Sturmian bounds for H₇⁶⁺ as a piece of the diamond lattice

Nuclei 1–7, each of charge 1, are fixed at (0,0,0), (1,1,1), (2,2,0), (3,3,1), (4,4,0), (5,5,1) and (6,6,0), in units of 1/√3. An electron in ℝ³, at distances r₁, …, r₇ from them, has H = −½Δ − 1/r₁ − … − 1/r₇ in atomic units. We enclose its ground energy E.

Bounds are rounded outwards (lower ones down, upper ones up), and the ratios Mv/v up for E's lower bound and down for its upper one. Gaps and percentages of −E come from the printed bounds.

The point group C₂v makes the sites within {1,7}, {2,6} and {3,5} equivalent. The table gives the distances Rᵢⱼ, the potential of the other charges Zⱼ, and ⟨H⟩ (rounded up) in each nucleus's own 1s orbital. Distances, overlaps and matrices are shown rounded, but used unrounded.
site | to 1 | to 2 | to 3 | to 4 | to 5 | to 6 | to 7 | Σ Zⱼ/Rᵢⱼ | 1s energy
1 | 0 | 1 | 1.63 | 2.52 | 3.27 | 4.12 | 4.90 | 2.76 | −2.91
2 | 1 | 0 | 1 | 1.63 | 2.52 | 3.27 | 4.12 | 3.56 | −3.44
3 | 1.63 | 1 | 0 | 1 | 1.63 | 2.52 | 3.27 | 3.93 | −3.75
4 | 2.52 | 1.63 | 1 | 0 | 1 | 1.63 | 2.52 | 4.02 | −3.83
Site 4 gives E ≤ −3.83, and merging all 7 units of charge gives E ≥ −24.5.

In the inner product of −½Δ + k²/2, k/rᵢ = Σₙ Pᵢₙ/n, where Pᵢₙ projects on the n² Sturmians of shell n about site i (hydrogen orbitals, all with exponent k). So H ≥ −k²/2 exactly when K = Σ ZᵢPᵢₙ/n is at most k (Birman–Schwinger). Past shell N, replacing 1/n by 1/(N+1) raises K and gives a lower bound on E, while replacing it by 0 gives an upper bound. As Σₙ Pᵢₙ = 1, either leaves a finite matrix.

For N = 1, K ≤ 3.5 + ½Σ ZᵢPᵢ₁, and that sum's nonzero eigenvalues are those of Mᵢⱼ = S(Rᵢⱼ)Zⱼ, with the overlap S(R) = (1+kR)e^(−kR). For a positive v, the top one lies between the least and greatest (Mv)ᵢ/vᵢ (Collatz–Wielandt). At k = 4.1, S(1) = 0.085, S(1.63) = 0.0095 and the rest are under 0.0005. Here are M, with its columns summed over equivalent sites, and a v:
M | 1,7 | 2,6 | 3,5 | 4 | v | Mv/v
1 | 1.000 | 0.085 | 0.010 | <0.001 | 1 | 1.095
2 | 0.085 | 1.000 | 0.085 | 0.010 | 1 | 1.179
3 | 0.010 | 0.085 | 1.010 | 0.085 | 1 | 1.189
4 | 0.001 | 0.019 | 0.169 | 1 | 1 | 1.189
So K ≤ 3.5 + 1.189/2 ≤ 4.1, and E ≥ −8.405.
For the upper bound, K ≥ Σ ZᵢPᵢ₁. At k = 2, S(1) = 0.406, S(1.63) = 0.163, S(2.52) = 0.039, S(3.27) = 0.011, S(4.12) = 0.0024 and S(4.90) = 0.00060. Here are M, with its columns summed over equivalent sites, and a v:
M | 1,7 | 2,6 | 3,5 | 4 | v | Mv/v
1 | 1.001 | 0.408 | 0.174 | 0.039 | 5 | 2.088
2 | 0.408 | 1.011 | 0.445 | 0.163 | 8 | 2.046
3 | 0.174 | 0.445 | 1.163 | 0.406 | 10 | 2.052
4 | 0.079 | 0.326 | 0.812 | 1 | 11 | 2.010
So K reaches 2.010 ≥ 2, and E ≤ −2.

More shells, with k tuned, give these bounds in interval arithmetic. Only functions invariant under C₂v are needed, as the ground state is positive.
N | functions | tail 7/(N+1) | lower | upper | gap/(−E) | time
1 | 4 | 7/2 | −8.35 | −2.04 | 141% | 20 ms
2 | 15 | 7/3 | −5.54 | −2.94 | 58% | 10 ms
3 | 37 | 7/4 | −4.85 | −3.59 | 28% | 20 ms
4 | 73 | 7/5 | −4.62 | −4.01 | 14% | 20 ms
6 | 202 | 1 | −4.51 | −4.37 | 3.1% | 60 ms
8 | 430 | 7/9 | −4.490 | −4.452 | 0.85% | 0.2 s
12 | 1295 | 7/13 | −4.4827 | −4.4743 | 0.19% | 1.6 s
14 | 1988 | 7/15 | −4.4817 | −4.4764 | 0.12% | 4.1 s
From N = 8 to 14 the gap falls like N^−3.5. The upper bound passes site 4's −3.83 by N = 4. An uncertified Ritz calculation in 337 Gaussians gives −4.4798.

A cut only misprices the weight beyond it. Here, uncertified, are the N = 14 trial state's weights ⟨Pᵢₙ⟩ in percent, the Gaussians' ⟨1/rᵢ⟩ = −∂E/∂Zᵢ, and the same derivative of the N = 2 lower bound.
site | n=1 | 2 | 3 | 4 | 5 | 6 | n>6 | ⟨1/rᵢ⟩ | at N=2
1 | 1.4 | 5.9 | 14.7 | 21.7 | 21.7 | 15.8 | 18.8 | 0.452 | 0.961
2 | 9.4 | 18.9 | 25.5 | 21.8 | 12.6 | 6.1 | 5.7 | 0.700 | 1.18
3 | 28.6 | 32.2 | 22.4 | 10.5 | 3.5 | 1.2 | 1.6 | 1.06 | 1.43
4 | 40.6 | 36.9 | 16.1 | 4.4 | 1.0 | 0.3 | 0.7 | 1.25 | 1.54
So ⟨−½Δ⟩ ≈ −4.480 + 2×0.452 + 2×0.700 + 2×1.06 + 1.25 ≈ 1.2. Cutting only some sites from 8 shells to 2 drops the lower bound from −4.490 to −4.977 for {1,7} (11% of −E), −4.735 for {2,6} (5.5%), −4.581 for {3,5} (2.0%) and −4.508 for {4} (0.40%).

Taking one nucleus away, with the others fixed, releases its repulsion less the rise in E:
removed | N | new E | repulsion lost | net energy released
1 | 12 | [−4.0788, −4.0731] | [2.7625, 2.7626] | [2.353, 2.365]
2 | 9 | [−3.934, −3.912] | [3.5584, 3.5585] | [2.988, 3.017]
3 | 9 | [−3.709, −3.680] | [3.9282, 3.9283] | [3.126, 3.161]
4 | 12 | [−3.468, −3.457] | [4.0194, 4.0195] | [2.994, 3.012]
Losing nucleus 3 provably releases most among these.